Local energies for atoms coupled to cavities on a triangle with a tail

The bonds ⟨ij⟩ are 1–2, 1–3, 2–3, 3–4. N bosonic excitations hop by −Σ t(bᵢ†bⱼ + bⱼ†bᵢ). On site 4 a two-level atom holds at most one, at energy δ, and elsewhere a cavity holds any number, at energy 0. Enclose the lowest eigenvalue E₀ for
  N = 3; t = 1 on 1–2, 3–4 and 2 elsewhere; δ = −1

Bounds are rounded outwards (lower ones down, upper ones up). Percentages come from the rounded numbers as printed.

Use the symmetric wavefunction ψ of the N positions, labelled by the sites' occupations. A hop from a site with n bosons then carries a factor n. No off-diagonal element is positive, so by Perron–Frobenius some ground state is nonnegative and has every symmetry. Up to the site permutation (1 2), the amplitudes (with their weights) are ψ₁ on 3000 (2), ψ₂ on 2100 (6), ψ₃ on 2010 (6), ψ₄ on 2001 (6), ψ₅ on 1110 (6), ψ₆ on 1101 (6), ψ₇ on 1020 (6), ψ₈ on 1011 (12), ψ₉ on 0030 (1), ψ₁₀ on 0021 (3). The weight w counts the configurations that share an amplitude, times N!/Π nᵢ!. H is symmetric for the squared norm Σ wψ², and ⟨H⟩ = Σ wψ(Hψ)/Σ wψ². On the amplitudes, H acts as
  (Hψ)₁ = −3ψ₂ − 6ψ₃
  (Hψ)₂ = −ψ₁ − 2ψ₂ − 2ψ₃ − 4ψ₅
  (Hψ)₃ = −2ψ₁ − 2ψ₂ − ψ₄ − 2ψ₅ − 4ψ₇
  (Hψ)₄ = −ψ₃ − ψ₄ − 2ψ₆ − 4ψ₈
  (Hψ)₅ = −4ψ₂ − 2ψ₃ − ψ₆ − 4ψ₇
  (Hψ)₆ = −2ψ₄ − ψ₅ − ψ₆ − 4ψ₈
  (Hψ)₇ = −4ψ₃ − 4ψ₅ − ψ₇ − 2ψ₈ − 2ψ₉
  (Hψ)₈ = −2ψ₄ − 2ψ₆ − ψ₇ − 2ψ₈ − 2ψ₁₀
  (Hψ)₉ = −12ψ₇ − 3ψ₁₀
  (Hψ)₁₀ = −8ψ₈ − ψ₉ − ψ₁₀
The row sums are −9, −9, −11, −8, −11, −8, −13, −9, −15, −10, so E₀ ≥ −15 (Gershgorin).

For any positive ψ, the lowest level is a weighted average of the entry-by-entry ratios Hψ/ψ, as the overlap of ψ with that nonnegative ground state shows. So the least ratio is a lower bound (Barta), while ⟨H⟩ is an upper bound. ψ = (3, 3, 4, 2, 4, 2, 5, 2, 6, 3) gives Hψ = (−33, −33, −42, −18, −42, −18, −53, −23, −69, −25), with ratios of about −11, −11, −10.5, −9, −10.5, −9, −10.6, −11.5, −11.5, −8.33. The least gives E₀ ≥ −23/2 = −11.5, and ⟨H⟩ = (−198 − 594 − 1008 − 216 − 1008 − 216 − 1590 − 552 − 414 − 225)/(18 + 54 + 96 + 24 + 96 + 24 + 150 + 48 + 36 + 27) = −2007/191 ≤ −10.5078.

ψ = (9, 9, 11, 4, 11, 4, 14, 5, 18, 6) gives Hψ = (−93, −93, −118, −43, −118, −43, −148, −52, −186, −64), with ratios of about −10.33, −10.33, −10.73, −10.75, −10.73, −10.75, −10.57, −10.4, −10.33, −10.67. The least gives E₀ ≥ −43/4 = −10.75, and ⟨H⟩ = (−1674 − 5022 − 7788 − 1032 − 7788 − 1032 − 12432 − 3120 − 3348 − 1152)/(162 + 486 + 726 + 96 + 726 + 96 + 1176 + 300 + 324 + 108) = −3699/350 ≤ −10.5685.

Hence −10.75 ≤ E₀ ≤ −10.5685, a gap of 1.9% of the trial energy's depth below the best unsymmetrized configuration (at −1). Numerically (uncertified) E₀ ≈ −10.5707, so the lower bound has 99% of the slack.